Weighted clusters for the spin-1/2 Heisenberg model on a bond-depleted body-centred cubic lattice, J = (0.2, 0.5, 0.5, 1)

Spins 1/2 sit on an infinite body-centred cubic lattice with 1/3 of its bonds removed. Its 3D cell has six sites (A, B1, B2, C1, C2, D), and D(1,1,0) is D shifted by (1,1,0) cells. Each cell's 16 bonds form four symmetry classes:
class 1, J₁ = 0.2: C1–D, C1–D(1,1,0), C2–D, C2–D(−1,1,0) (making sheets)
class 2, J₂ = 0.5: B1–C1, B1–C1(−1,1,0), B2–C2(−1,0,−1), B2–C2(0,1,−1) (making chains)
class 3, J₃ = 0.5: A–B1, A–B1(−1,1,0), A–B2, A–B2(1,1,0) (making sheets)
class 4, J₄ = 1: A–B1(−1,0,0), A–B1(0,1,0), A–B2(1,0,0), A–B2(0,1,0) (making sheets)
H = Σ J Sᵢ·Sⱼ counts each bond once, with ħ = 1. Bound the ground-state energy per site, e.

Bounds are rounded outwards (lower ones down, upper ones up). Unless stated otherwise, gaps and percentages come from the printed numbers.

Let c₁, c₂, c₃, c₄ be the means of ⟨S·S⟩ over each class. Then e = (2/15)c₁ + (1/3)c₂ + (1/3)c₃ + (2/3)c₄. Adding angular momenta shows 4c₄ ≥ −3/2 on a four-arm star (A, B1(−1,0,0), B1(0,1,0), B2(1,0,0), B2(0,1,0)), 4c₁ ≥ −3/2 on a four-arm star (D, C1, C2, C1(−1,−1,0), C2(1,−1,0)) and 2c₂ + 2c₃ + 2c₄ ≥ −2 on a six-arm star (B1, A, C1, A(1,0,0), A(0,−1,0), A(1,−1,0), C1(−1,1,0)). Multiplying by 1/12, 1/30 and 1/6 and summing gives e ≥ −0.5084.

Any state bounds e from above. These repeat a unit along the given cell vectors, perhaps with commuting or disjoint gates on top, so that interval arithmetic can evaluate them on the infinite lattice.
optimized unit | repeated by | e ≤
six unentangled spins | (1,0,0) (0,1,0) (0,0,1) | −0.3666
six spins with 16 commuting gates exp(−iθSᶻSᶻ), one a bond, in local axes | (1,0,0) (0,1,0) (0,0,1) | −0.4359
one 16-site and one 8-site cluster | (2,0,0) (1,−2,0) (0,0,1) | −0.4084
one 16-site and one 8-site cluster joined by six 4-site gates | (2,0,0) (1,−2,0) (0,0,1) | −0.4314

For Anderson's cluster bound, spread one cell's total couplings, 0.8 for c₁, 2 for c₂, 2 for c₃ and 4 for c₄, over the matching terms in a cluster, to make an operator W. Averaged over its symmetry copies, ⟨W⟩ = 6e in the ground state, so e ≥ λ/6 for its lowest eigenvalue λ. The weights can be tuned, and other terms added with weights that cancel over equivalent places, since neither changes that average. These are five of 38 clusters tried with tuned weights, each the best trade-off of bound and simplicity in its size range, except IV, picked as a weaker contrast:
I, a class-2 bond with seven of its eight neighbours: B1, C1, A(1,−1,0), C1(−1,1,0), A, A(1,0,0), A(0,−1,0), D, D(1,1,0)
II, B1 with its six neighbours and four further sites: B1, A, A(1,−1,0), A(1,0,0), A(0,−1,0), C1, C1(−1,1,0), D, D(1,1,0), D(−1,1,0), D(0,2,0)
III, a class-2 bond with its eight neighbours and three further sites: B1, C1, A(1,−1,0), B1(1,−1,0), A, A(1,0,0), A(0,−1,0), B2(1,0,0), C1(−1,1,0), D, D(1,1,0), B1(1,0,0), B1(0,−1,0)
IV, C1 with its four neighbours and eight further sites: C1, B1, B1(1,−1,0), D, D(1,1,0), A, A(2,−2,0), B2(1,0,0), B2(2,−1,0), A(1,0,0), A(0,−1,0), A(2,−1,0), A(1,−2,0)
V, a square with twelve of its 16 neighbours: A, B1, C1(−1,1,0), B1(−1,1,0), B1(−1,0,0), B1(0,1,0), B2, B2(1,1,0), B2(1,0,0), B2(0,1,0), A(1,0,0), A(−1,0,0), A(0,1,0), A(0,−1,0), D(−1,1,0), D(0,2,0)

The table has certified lower bounds on e, with the number of free weights in brackets. The gap is from a row's best bound to the best trial state's energy, relative to that energy's magnitude, 0.4359.
cluster | sites | bonds by class | equal weights | tuned weights | added pair terms | added four-site terms | gap | seconds
I | 9 | 2+2+2+2 | −0.5178 | −0.5171 (2) | −0.5148 (7) | −0.5148 (35) | 18% | 0.1
II | 11 | 4+2+2+2 | −0.5148 | none free | −0.5135 (2) | −0.5135 (3) | 18% | 0.1
III | 13 | 2+3+7+6 | −0.5397 | −0.5050 (9) | −0.4995 (18) | not run | 15% | 2
IV | 13 | 2+2+6+6 | −0.5716 | −0.5422 (2) | −0.5312 (3) | not run | 22% | 0.7
V | 16 | 2+2+12+12 | −0.5174 | −0.4927 (6) | −0.4839 (15) | not run | 11% | 19
On V, tuned weights close 30% of the gap from −0.5174 and added pair terms 11%. The 11 sites of II beat the 13 of IV by 0.0177.

Number the sites of V from 1 to 16. Each row's terms share its weight evenly.
for | terms | equal weight | mean in a ground state of that W | tuned weight
c₁ | 3–15, 3–16 | 0.8 | −0.262 | 0.8
c₂ | 2–3, 3–4 | 2 | −0.437 | 2
c₃ | 1–2, 1–4 | 1/3 | −0.218 | 1.3
c₃ | 1–7, 1–8 | 1/3 | −0.232 | 0.8
c₃ | 5–12, 5–14, 6–11, 6–13 | 2/3 | −0.330 | −0.1
c₃ | 9–11, 9–14, 10–12, 10–13 | 2/3 | −0.315 | 0
c₄ | 1–5, 1–6 | 2/3 | −0.344 | 1.4
c₄ | 1–9, 1–10 | 2/3 | −0.349 | 1.4
c₄ | 2–11, 2–14, 4–12, 4–13 | 4/3 | −0.302 | 1
c₄ | 7–12, 7–14, 8–11, 8–13 | 4/3 | −0.432 | 0.2
Equal weights let c₄ be −0.432 on 7–12 but −0.302 on the equivalent 2–11. Tuning gives these two terms the weights 0.050 and 0.25, and both means become −0.338 in a mixture of the tuned W's lowest states. For total Sᶻ = 0, 1, 2, 3, 4, W's lowest levels are −2.9570, −2.9570, −2.9570, −2.8902, −2.7912, and no other sector goes below the least of them. With these rounded weights, interval Cholesky factorization proves W ≥ −2.9571, so e ≥ −0.4929. The table's −0.4927 comes from a separate certificate, with the weights tuned to seven decimals.

That optimum still tells apart operators that the lattice makes equivalent. Added terms equalize the sets (a), (b) and (c) in turn, each the best of up to four tried, using three of the nine further free weights.
set | added terms | mean just before its turn | weight
(a) | S·S on 2–7, 2–8, 4–7, 4–8 | 0.208 | −0.73
(a) | S·S on 5–9, 5–10, 6–9, 6–10 | 0.250 | 0.73
(b) | S·S on 2–9, 4–10 | 0.207 | −0.54
(b) | S·S on 5–7, 6–8 | 0.237 | 0.54
(c) | S·S on 2–5, 2–6, 4–5, 4–6 | 0.200 | −0.53
(c) | S·S on 7–9, 7–10, 8–9, 8–10 | 0.244 | 0.53
The ten earlier weights are now 0.8, 2, 1.12, 0.96, −0.03, −0.05, 1.52, 1.51, 0.94, 0.03. With this rounding, W ≥ −2.9065, so e ≥ −0.4845, a gain of 0.0084. With unrounded weights, the three steps bring 49%, 16% and 35% of the gain. The table's −0.4839 comes from a separate certificate, with all 15 free weights tuned to seven decimals.

The best lower bound is the table's entry for V with added pair terms, whose certificate isn't printed. So −0.4839 ≤ e ≤ −0.4359, which is 0.0693 to 0.1173 below the unentangled state's −0.3666. Quantum Monte Carlo on 1536 sites at temperature 1/40 gives an uncertified −0.4438 ± 0.0001, 84% of the way from the lower bound to the upper.
uncertified mean | optimum of cluster V | best trial state | difference × coefficient in e
c₁ | −0.3088 | −0.3127 | −0.0005
c₂ | −0.4079 | −0.3114 | 0.0322
c₃ | −0.2596 | −0.2468 | 0.0043
c₄ | −0.3302 | −0.3124 | 0.0119
The last column adds up to 0.0479, which differs from cluster V's gap of 0.0480 owing to rounding.

Retuning cluster III, without added terms, at other values of J₂ gives these bounds, beside its uncertified means:
J₂ | e ≥ | c₁ | c₂ | c₃ | c₄
−0.1 | −0.4284 | −0.49 | 0.17 | −0.31 | −0.37
0.1 | −0.4284 | −0.47 | −0.22 | −0.31 | −0.37
0.3 | −0.4649 | −0.43 | −0.29 | −0.29 | −0.38
0.7 | −0.5468 | −0.40 | −0.32 | −0.27 | −0.38
0.9 | −0.5905 | −0.39 | −0.34 | −0.27 | −0.37
1.3 | −0.6856 | −0.36 | −0.37 | −0.25 | −0.34
Used as a trial state at another J₂, the original ground state has energy e + ((2/3)c₂)(J₂ − 0.5), which can't be below that row's bound. Since e ≤ −0.4359, J₂ = 1.3 gives c₂ ≥ (−0.6856 + 0.4359)/(8/15) ≥ −0.469 and J₂ = 0.1 gives c₂ ≤ (−0.4284 + 0.4359)/(−4/15) ≤ −0.028.